Weighted clusters for the spin-1 Heisenberg model in a field on a six-coordinated hexagonal net, J = (1, 1), h = 6

Spins 1 sit on an infinite six-coordinated hexagonal net. Its 3D cell has three sites (A1 to A3), and A2(0,−1,0) is A2 shifted by (0,−1,0) cells. Each cell's nine bonds form two symmetry classes:
class 1, J₁ = 1: A1–A2, A1–A2(0,−1,0), A1–A3, A1–A3(−1,−1,0), A2–A3(0,0,−1), A2–A3(−1,0,−1) (making a connected net)
class 2, J₂ = 1: A1–A1(1,1,0), A2–A2(0,1,0), A3–A3(1,0,0) (making chains)
H = Σ J Sᵢ·Sⱼ − h Σ Sᶻᵢ counts each bond once, with h = 6 and ħ = 1. Bound the ground-state energy per site, e.

Bounds are rounded outwards (lower ones down, upper ones up), and a tiny safety margin can shift even round values. Unless stated otherwise, gaps and percentages come from the printed numbers.

Let c₁, c₂ be the means of ⟨S·S⟩ over each class and m that of ⟨Sᶻ⟩ over the sites. Then e = 2c₁ + c₂ − 6m. Let each bond take the field |J| from each end. One bond has S·S = −2, −1, 1 at total spin 0, 1, 2, and its lowest levels there are −2, −2, −1. Term by term, e ≥ −3 × 2 = −6.0000.

Any state bounds e from above. These repeat a unit along the given cell vectors, perhaps with commuting or disjoint gates on top, so that interval arithmetic can evaluate them on the infinite lattice.
optimized unit | repeated by | e ≤
nine unentangled spins | (2,1,0) (1,2,0) (0,0,1) | −3.5 + 10⁻⁶
nine spins with 27 commuting gates exp(−iθSᶻSᶻ), one a bond, in local axes | (2,1,0) (1,2,0) (0,0,1) | −3.6214
one 9-site cluster | (2,1,0) (1,2,0) (0,0,1) | −3.5737
one 9-site cluster joined by three 3-site gates | (2,1,0) (1,2,0) (0,0,1) | −3.6195

For Anderson's cluster bound, spread one cell's total couplings, 6 for c₁, 3 for c₂ and −18 for m, over the matching terms in a cluster, to make an operator W. Averaged over its symmetry copies, ⟨W⟩ = 3e in the ground state, so e ≥ λ/3 for its lowest eigenvalue λ. The weights can be tuned, and other terms added with weights that cancel over equivalent places, since neither changes that average. These are five of 38 clusters tried with tuned weights, each the best trade-off of bound and simplicity in its size range, except IV, picked as a weaker contrast:
I, A1 with two of its six neighbours: A1, A2, A2(0,−1,0)
II, A1 with four of its six neighbours: A1, A3, A3(−1,−1,0), A1(1,1,0), A1(−1,−1,0)
III, A1 with its six neighbours: A1, A3, A3(−1,−1,0), A1(1,1,0), A1(−1,−1,0), A2, A2(0,−1,0)
IV, a class-2 bond with five of its nine neighbours: A1, A1(1,1,0), A3, A2, A2(1,0,0), A1(−1,−1,0), A1(2,2,0)
V, a pentagon with four of its 15 neighbours: A1, A2, A1(0,1,0), A3(−1,0,0), A3, A1(−1,0,0), A1(1,1,0), A2(0,1,0), A2(0,−1,0)

The table has certified lower bounds on e, with the number of free weights in brackets. The gap is from a row's best bound to the best trial state's energy, relative to that energy's magnitude, 3.6214.
cluster | sites | bonds by class | equal weights | tuned weights | added one- and two-site terms | added three-site terms | gap | seconds
I | 3 | 2+1 | −4.0001 | −4.0001 (1) | −4.0001 (2) | not run | 10% | 0.1
II | 5 | 4+2 | −5.1001 | −3.9820 (3) | −3.9793 (11) | −3.9783 (15) | 9.9% | 0.7
III | 7 | 6+3 | −5.6191 | −3.9392 (6) | −3.9391 (24) | −3.9359 (38) | 8.7% | 2
IV | 7 | 4+3 | −5.8942 | −4.0001 (5) | −4.0001 (19) | −4.0000 (23) | 10% | 4
V | 9 | 8+5 | −4.6733 | −3.9119 (9) | −3.8933 (49) | not run | 7.5% | 24
On V, tuned weights close 72% of the gap from −4.6733 and added one- and two-site terms 1.8%. The 5 sites of II beat the 7 of IV by 0.0217.

Number the sites of V from 1 to 9. Each row's terms share its weight evenly.
for | terms | equal weight | mean in a ground state of that W | tuned weight
c₁ | 1–2, 2–3 | 1.5 | −1.111 | 2.134
c₁ | 1–5, 3–4 | 1.5 | −1.484 | 1.201
c₁ | 1–9, 3–8 | 1.5 | −1.172 | 1.654
c₁ | 4–6, 5–7 | 1.5 | 0.899 | 1.011
c₂ | 1–7, 3–6 | 1.2 | −0.916 | 1.186
c₂ | 2–8, 2–9 | 1.2 | 0.896 | 1.634
c₂ | 4–5 | 0.6 | 0.510 | 0.18
m | 1, 3 | −4 | −0.641 | −6.359
m | 2 | −2 | 0.853 | −3.975
m | 4, 5 | −4 | 0.809 | −2.458
m | 6, 7 | −4 | 0.980 | −2.077
m | 8, 9 | −4 | 0.927 | −3.131
Equal weights let m be −0.641 on site 1 but 0.980 on the equivalent site 6. Tuning gives these two terms the weights −3.2 and −1.0, and both means become 0.496 in a mixture of the tuned W's lowest states. For total Sᶻ = 2, 3, 4, 5, 6, W's lowest levels are −11.5207, −11.6679, −11.7362, −11.7358, −11.6104, and no other sector goes below the least of them. With these rounded weights, interval Cholesky factorization proves W ≥ −11.7362, so e ≥ −3.9121. The table's −3.9119 comes from a separate certificate, with the weights tuned to seven decimals.

That optimum still tells apart operators that the lattice makes equivalent. Added terms equalize the sets (a), (b) and (c) in turn, each the best of up to four tried, using six of the 40 further free weights.
set | added terms | mean just before its turn | weight
(a) | (Sᶻ₁)², (Sᶻ₃)² | 0.752 | 0.06
(a) | (Sᶻ₂)² | 0.761 | 0.24
(a) | (Sᶻ₄)², (Sᶻ₅)² | 0.702 | −0.08
(a) | (Sᶻ₆)², (Sᶻ₇)² | 0.663 | −0.08
(a) | (Sᶻ₈)², (Sᶻ₉)² | 0.644 | −0.14
(b) | SˣSˣ + SʸSʸ on 1–4, 3–5 | 0.080 | −0.13
(b) | SˣSˣ + SʸSʸ on 2–6, 2–7 | 0.174 | 0.13
(c) | Sᶻ₁Sᶻ₄, Sᶻ₃Sᶻ₅ | 0.276 | −0.12
(c) | Sᶻ₂Sᶻ₆, Sᶻ₂Sᶻ₇ | 0.377 | 0.12
The twelve earlier weights are now 2.24, 1.16, 1.72, 0.88, 1.16, 1.74, 0.1, −6.46, −4.22, −2.13, −1.94, −3.25. With this rounding, W ≥ −11.7035, so e ≥ −3.9012, a gain of 0.0109. With unrounded weights, the three steps bring 66%, 17% and 17% of the gain. The table's −3.8933 comes from a separate certificate, with all 49 free weights tuned to seven decimals.

The best lower bound is the table's entry for V with added one- and two-site terms, whose certificate isn't printed. So −3.8933 ≤ e ≤ −3.6214, which is 0.1214 to 0.3933 below the unentangled state's −3.5. Diagonalizing 9 sites with periods (2,1,0) (1,2,0) (0,0,1) gives an uncertified −3.6667.
uncertified mean | optimum of cluster V | best trial state | difference × coefficient in e
c₁ | −0.2534 | −0.0014 | 0.5040
c₂ | −0.2417 | −0.0014 | 0.2403
m | 0.5241 | 0.6029 | −0.4728
The last column adds up to 0.2715, which differs from cluster V's gap of 0.2719 owing to rounding.

Retuning cluster III, without added terms, at other values of h gives these bounds, beside its uncertified means:
h | e ≥ | c₁ | c₂ | m
0 | −2.2001 | −0.73 | −0.73 | 0.00
2 | −2.4248 | −0.67 | −0.67 | 0.20
4 | −3.0610 | −0.47 | −0.47 | 0.41
8 | −5.2501 | 0.25 | 0.25 | 0.75
10 | −7.0001 | 1.00 | 1.00 | 1.00
14 | −11.0001 | 1.00 | 1.00 | 1.00
Used as a trial state at another h, the original ground state has energy e + (−m)(h − 6), which can't be below that row's bound. Since e ≤ −3.6214, h = 8 gives m ≤ (−5.2501 + 3.6214)/(−2) ≤ 0.815 and h = 2 gives m ≥ (−2.4248 + 3.6214)/4 ≥ 0.299.